Lowest level of an octomino with free and hard walls

· A B ·
· C D E
F G H ·

In the union of these 8 unit squares, a particle has the energy ∫|∇ψ|² + ∮αψ², so that ∂ψ/∂n + αψ = 0 on the boundary. Here α = ∞ (hard, ψ = 0) along the right of H; and α = 0 (free, or Neumann) on every other wall. Bound the lowest eigenvalue λ, in the continuum. Where is the coarse lower bound's slack?

Bounds are rounded outwards (lower ones down, upper ones up). Gaps come from the printed bounds.

Along a straight run of squares, the energy per unit probability is at least the lowest level of an interval with the same length and end coefficients.

direction | runs | length | α at the ends | level ≥
along x | AB | 2 | 0, 0 | 0
along x | CDE | 3 | 0, 0 | 0
along x | FGH | 3 | 0, ∞ | 0.274
along y | ACG, BDH | 3 | 0, 0 | 0
along y | E, F | 1 | 0, 0 | 0

No square's two runs are cheaper than A's, so slicing gives only λ ≥ 0.

From above, try a piecewise bilinear ψ with these corner values:

 · 17 16 16  ·
 · 17 15 11  5
20 17 12  0  7
20 18 11  0  ·

Summed over A to H, ∫|∇ψ|² = (16 + 94 + 96 + 742 + 292 + 40 + 220 + 796)/6 = 1148/3 and ∫ψ² = (9514 + 7612 + 8418 + 3604 + 1294 + 12676 + 7678 + 1588)/36 = 13096/9. So λ ≤ 861/3274 ≤ 0.2630.

Hersch's method gives each shared edge its own number p, and adds p∫ψ² over that edge to the energy on one side and −p∫ψ² on the other, which changes nothing in total. Each square then separates into intervals with these Robin coefficients at their ends (α at walls), and λ is at least the lowest square's level. The table gives each interval's two coefficients and its ground state, with rounded constants and coordinates measured within the square, and adds up the exact levels, each rounded down.

square | x ends: ground state | y ends: ground state | level ≥
A | (0, 0.01): cos(0.0998x) | (0.13, 0): cos(0.353(1−y)) | 0.009 + 0.124 = 0.133
B | (−0.01, 0): cosh(0.100(1−x)) | (0.16, 0): cos(0.390(1−y)) | −0.011 + 0.151 = 0.140
C | (0, 0.19): cos(0.423x) | (0.11, −0.13): cosh(0.186y + 0.68) | 0.178 − 0.035 = 0.143
D | (−0.19, −0.14): cosh(0.583(1−x) − 0.24) | (0.9, −0.16): cos(0.689y − 0.92) | −0.340 + 0.474 = 0.134
E | (0.14, 0): cos(0.366(1−x)) | (0, 0): 1 | 0.133
F | (0, 0.14): cos(0.366x) | (0, 0): 1 | 0.133
G | (−0.14, 0.49): cos(0.502x + 0.27) | (0, −0.11): cosh(0.338y) | 0.251 − 0.115 = 0.136
H | (−0.49, ∞): sin(1.18(1−x)) | (0, −0.9): cosh(1.12y) | 1.382 − 1.247 = 0.135

Hence λ ≥ 0.133, set by A, E and F. Subdividing tightens this. Each row below uses the optimal p on its grid for the lower bound, and Rayleigh–Ritz with piecewise biquadratic functions for the upper one. Graded parts grow as 1:3:5:… from both ends.

parts per side | numbers p | functions | lower | upper | gap/upper | time
1 | 9 | 44 | 0.137 | 0.226 | 39% | 10 ms
2 equal | 50 | 152 | 0.158 | 0.216 | 27% | 20 ms
4 graded | 228 | 560 | 0.179 | 0.205 | 13% | 40 ms
8 graded | 968 | 2144 | 0.189 | 0.201 | 6.0% | 0.2 s
16 graded | 3984 | 8384 | 0.1945 | 0.1990 | 2.3% | 0.7 s

With undivided squares, the best p makes all 8 levels equal, and their Lagrange multipliers act as probabilities. On the best trial state the 8 inequalities have a total slack of 0.1990 − 0.137 ≈ 0.062. The shares, uncertified, are:

square | multiplier | trial probability | slack
F | 15.4% | 19.0% | 0.4%
A | 16.7% | 18.4% | 0.9%
B | 16.6% | 15.9% | 3.7%
C | 13.5% | 14.9% | 2.4%
G | 11.2% | 12.5% | 2.1%
D | 11.0% | 9.0% | 41.8%
E | 12.4% | 7.1% | 31.5%
H | 3.2% | 3.2% | 17.2%